Grand potential of free fermions on the stacked honeycomb lattice with two types of bond at T = 1

The infinite stacked honeycomb lattice has sites A and B in each cell (r₁,r₂,r₃). With a bare letter meaning cell 0, the bonds of type 1 are the translates of A–B, A–B(−1,0,0) and A–B(0,−1,0); those of type 2 are the translates of A–A(0,0,1) and B–B(0,0,1). Spinless fermions hop with the one-particle matrix h, whose elements are −1 on type 1 and −2 on type 2, with site energies 1 on A and −1 on B measured from the chemical potential. With Boltzmann's constant 1, bound W = −T ln 2 − Ω, where Ω is the grand potential per site.

Bounds are rounded outwards (lower ones down, upper ones up), and the gaps between them come from the printed numbers.

Over h's eigenvalues ε, Ω = ⟨ε⟩/2 − T⟨ln 2cosh(ε/2T)⟩. So W is the mean of g(x) = ln cosh((1/2)√x) over the spectrum of x = h². As a sum of T ln(1 + x/ν²) over Matsubara frequencies ν, g has derivatives of alternating sign. The largest absolute row sum of h is 8, so x ≤ 64.

Summing the squares in a row of hᵏ gives the diagonal of h²ᵏ.
h²: 2×2² + 4×1² = 12; h⁴: 12² + 10×4² + 6×1² = 310; h⁶: 2×48² + 3×30² + 28² + 8×12² + 2×8² + 12×6² + 3×2² + 12×1² = 9828; h⁸: 310² + 2×160² + 6×144² + 2×128² + 6×58² + 8×32² + 12×24² + 8×16² + 24×8² + 6×2² + 6×1² = 343386.

For k = 0, 1, …, the moments mₖ = ⟨xᵏ⟩ begin 1, 12, 310, 9828, 343386, 12790912, 499835224, 20277631680. The means of (64 − x)xᵏ begin 52, 458, 10012, 285606, 9185792, 318783144.

A Gauss, Radau or Lobatto rule replaces the spectrum by a few weighted nodes with the same moments up to order K, fixing none, one or both ends of x's range as nodes. The others are the roots of a polynomial that is orthogonal under the weight which vanishes at those ends. The rule integrates a Hermite interpolant of g, whose remainder has one sign, so rules with a node at 0 give lower bounds and the others upper bounds.
K = 1: Lobatto gives (13/16) g(0) + (3/16) g(64), so W ≥ 0.620.
   Gauss gives g(12), so W ≤ 1.070.
K = 2: Radau gives (83/155) g(0) + (72/155) g(155/6), so W ≥ 0.861.
   Radau gives 0.94216 g(229/26) + (83/1435) g(64) ≈ 0.7922 + 0.1913, so W ≤ 0.984.
K = 3: Lobatto gives 0.4851 g(0) + 0.4972 g(5006/229) + 0.01768 g(64) ≈ 0 + 0.822 + 0.058, so W ≥ 0.880.
   Gauss, from the roots of 83x² − 3054x + 10918, gives 0.72237 g(4.0126) + 0.27763 g(32.783) ≈ 0.3142 + 0.6033, so W ≤ 0.918.
K = 4: Radau, from the roots of 5459x² − 268488x + 2465019, gives 0.3795 g(0) + 0.441919 g(12.2147) + 0.17859 g(36.968) ≈ 0 + 0.4791 + 0.4195, so W ≥ 0.898.
   Radau, from the roots of 77715x² − 2566504x + 7641851, gives 0.6784 g(3.309) + 0.3158 g(29.72) + 0.005785 g(64) ≈ 0.2488 + 0.6433 + 0.0191, so W ≤ 0.912.
K = 5: Lobatto, from the roots of x² − 44.08636x + 340.1454, gives 0.3449 g(0) + 0.431547 g(9.97022) + 0.221212 g(34.1161) + 0.0023513 g(64) ≈ 0 + 0.400167 + 0.493348 + 0.007776, so W ≥ 0.9012.
   Gauss, from the roots of 935453x³ − 60123478x² + 941785089x − 1856774972, gives 0.59216 g(2.296) + 0.30599 g(21.20) + 0.10185 g(40.78) ≈ 0.1558 + 0.4954 + 0.2548, so W ≤ 0.9060.

Gaps are relative to the last row's midpoint, W ≈ 0.904, and some odd K are skipped.
K | W ≥ | W ≤ | gap/W
6 | 0.9036 | 0.9053 | 0.19%
7 | 0.90388 | 0.90452 | 0.071%
8 | 0.90416 | 0.90441 | 0.028%
10 | 0.904241 | 0.904278 | 0.0041%
12 | 0.9042534 | 0.9042590 | 0.00062%
14 | 0.90425540 | 0.90425629 | 9.8×10⁻⁵%
These rules and 14 exact moments took 0.2 s. The high-temperature series begins 3/2 − 155/96 + 273/80 − 324309/35840 ≈ −5.751, with growing terms. Over a range of T, K = 8 gives:
T | W ≥ | W ≤
4 | 0.352638 | 0.352639
2 | 0.613794 | 0.613795
1 | 0.90416 | 0.90441
1/2 | 1.1288 | 1.1352
1/4 | 1.261 | 1.288

The derivatives of ½√x tanh(√x/2T) and of √x alternate too. At K = 14, the first gives the energy −1.292385 ≤ ⟨H − μN⟩ ≤ −1.292373 per site, hence for the entropy s = (⟨H − μN⟩ − Ω)/T, 0.305017 ≤ s ≤ 0.305031. The second gives −1.446 ≤ Ω ≤ −1.421 at T = 0.